Weighted Anderson clusters for the spin-(1, ½) Heisenberg ladder with unequal diagonals

Each cell n ∈ ℤ has spins aₙ and bₙ of lengths 1 and ½ (ħ = 1), and

H = Σₙ [aₙ·aₙ₊₁ + bₙ·bₙ₊₁ + 0.5 aₙ·bₙ + 2 aₙ·bₙ₊₁ + 0.25 bₙ·aₙ₊₁].

Bound the ground-state energy per cell, e, by sharing each coupling among its copies in a finite cluster, equally and then optimally.

Gaps come from the printed, rounded bounds.

If the translates of K add up to H, then e is at least K's lowest level. All bounds are verified and rounded outwards. On the consecutive sites a₁, b₁, a₂, b₂ (written a₁…b₂), equal shares give

K = a₁·a₂ + b₁·b₂ + (1/4) (a₁·b₁ + a₂·b₂ + b₁·a₂) + 2 a₁·b₂.

For total spin 0, with a₁ + b₁ of length ½ or 3/2, the matrix is [[−7/6, √2/12], [√2/12, −89/24]]. The sectors of K begin at −(39 + √417)/16 ≈ −3.714 for total spin 0 (2 multiplets), −3.230 for 1 (4), −1.384 for 2 (3) and 2.625 for 3 (1). So e ≥ −3.714.

On a₁…a₃, equal shares give

K = (1/2) (a₁·a₂ + a₂·a₃) + b₁·b₂ + (1/4) (a₁·b₁ + a₂·b₂) + 2 a₁·b₂ + (1/8) (b₁·a₂ + b₂·a₃).

The sectors of K begin at −3.284 for total spin 0 (4 multiplets), −3.4565 for 1 (9), −2.594 for 2 (8), −1.216 for 3 (4) and 2.625 for 4 (1). So e ≥ −3.457.

The lowest multiplet has ⟨a₁·a₂⟩ = −1.25 and ⟨a₂·a₃⟩ = −1.60; ⟨a₁·b₁⟩ = 0.390 and ⟨a₂·b₂⟩ = 0.373; ⟨b₁·a₂⟩ = −0.40 and ⟨b₂·a₃⟩ = −0.30. To first order, moving part of a positive coupling to a copy with a higher mean raises the level, though the joint optimum need not follow this for every copy. Optimizing and rounding gives

K = 0.9 a₁·a₂ + 0.1 a₂·a₃ + b₁·b₂ − 0.7 a₁·b₁ + 1.2 a₂·b₂ + 2 a₁·b₂ − 0.3 b₁·a₂ + 0.55 b₂·a₃.

The sectors of K begin at −3.119 for total spin 0, −3.381 for 1, −3.268 for 2, −2.395 for 3 and 2.625 for 4. So e ≥ −3.381. This cluster's −3.379 in the table below uses the shares before rounding.

Matrix-product states of bond dimension χ give e ≤ −2.454 (χ = 2), −2.864 (χ = 4), −2.984 (χ = 8), −2.997 (χ = 16) and −3.000 (χ = 32 to 48). For 10 of the 14 clusters tried, picked by their results, the table has the lower bound with equal shares, that level's total spin, and the bound with optimized shares. A gap is the distance to −3.000 as a fraction of |e| ≈ 3.000.

cluster | spins | states | equal shares | total spin | gap | optimized | gap | time
a₁…b₂ | 4 | 36 | −3.714 | 0 | 24% | −3.714 | 24% | 0.01 s
a₁…a₃ | 5 | 108 | −3.457 | 1 | 15% | −3.379 | 13% | 0.04 s
a₁…b₃ | 6 | 216 | −3.145 | 3/2 | 4.8% | −3.142 | 4.7% | 0.09 s
a₁…a₄ | 7 | 648 | −3.322 | ½ | 11% | −3.142 | 4.7% | 0.2 s
a₁…b₄ | 8 | 1296 | −3.171 | 0 | 5.7% | −3.122 | 4.1% | 0.7 s
b₁…b₅ | 9 | 2592 | −3.262 | ½ | 8.7% | −3.114 | 3.8% | 1 s
a₁…a₅ | 9 | 3888 | −3.213 | 1 | 7.1% | −3.101 | 3.4% | 2 s
a₁…b₅ | 10 | 7776 | −3.084 | 3/2 | 2.8% | −3.055 | 1.8% | 3 s
b₁…a₆ | 10 | 7776 | −3.343 | ½ | 11% | −3.100 | 3.3% | 5 s
b₁…b₆ | 11 | 15552 | −3.174 | 1 | 5.8% | −3.055 | 1.8% | 13 s

So −3.055 ≤ e ≤ −3.000. The lower bound comes from the row b₁…b₆, whose shares are listed below. On b₁…b₅ optimizing gains 0.148. With the rest kept equal, reweighting aₙ·aₙ₊₁ and bₙ·bₙ₊₁ alone recovers 91% of the unrounded gain; aₙ·bₙ alone, 22%; aₙ·bₙ₊₁ alone, 5%; bₙ·aₙ₊₁ alone, 9% (separate gains need not add up).

On b₁…b₆, the rounded shares below, listed from left to right, prove e ≥ −3.055. At the optimum, some state of the lowest level gives all copies of a term one mean. The means are uncertified.

term | copies' means at equal shares | new shares | common mean at the optimum | trial state
aₙ·aₙ₊₁ | −1.26, −1.06, −1.05, −1.32 | 0.24, 0.38, 0.3, 0.08 | −1.164 | −1.122
bₙ·bₙ₊₁ | −0.73, −0.12, −0.22, −0.22, −0.23 | 0, −0.04, 0.24, 0.42, 0.38 | −0.245 | −0.233
aₙ·bₙ | 0.18, 0.41, 0.40, 0.40, 0.44 | −0.21, 0.25, 0.35, 0.27, −0.16 | 0.423 | 0.414
aₙ·bₙ₊₁ | −0.95, −0.89, −0.90, −0.90 | 0.2, 0.61, 0.74, 0.45 | −0.885 | −0.887
bₙ·aₙ₊₁ | −0.19, −0.15, −0.29, −0.29, −0.38 | 0, 0.01, 0.09, 0.1, 0.05 | −0.344 | −0.312

Periodic rings have the uncertified energies per cell −3.1202 for 4 cells (below [−3.055, −3.000]), −2.8279 for 5 (above) and −3.0486 for 6 (inside).

With coupling J on bₙ·aₙ₊₁, the cluster a₁…a₃ has these rounded best shares. The upper bounds use χ ≤ 16.

J | equal-share bound | shares of aₙ·aₙ₊₁ | aₙ·bₙ | bₙ·aₙ₊₁ | e ≥ | e ≤
0.125 | −3.417 | 0.9, 0.1 | −0.6, 1.1 | −0.3, 0.425 | −3.339 | −2.961
0.375 | −3.503 | 0.9, 0.1 | −0.8, 1.3 | −0.3, 0.675 | −3.429 | −3.038
0.5 | −3.556 | 0.8, 0.2 | −0.9, 1.4 | −0.2, 0.7 | −3.476 | −3.084
0.75 | −3.675 | 0.75, 0.25 | −1, 1.5 | −0.25, 1 | −3.591 | −3.186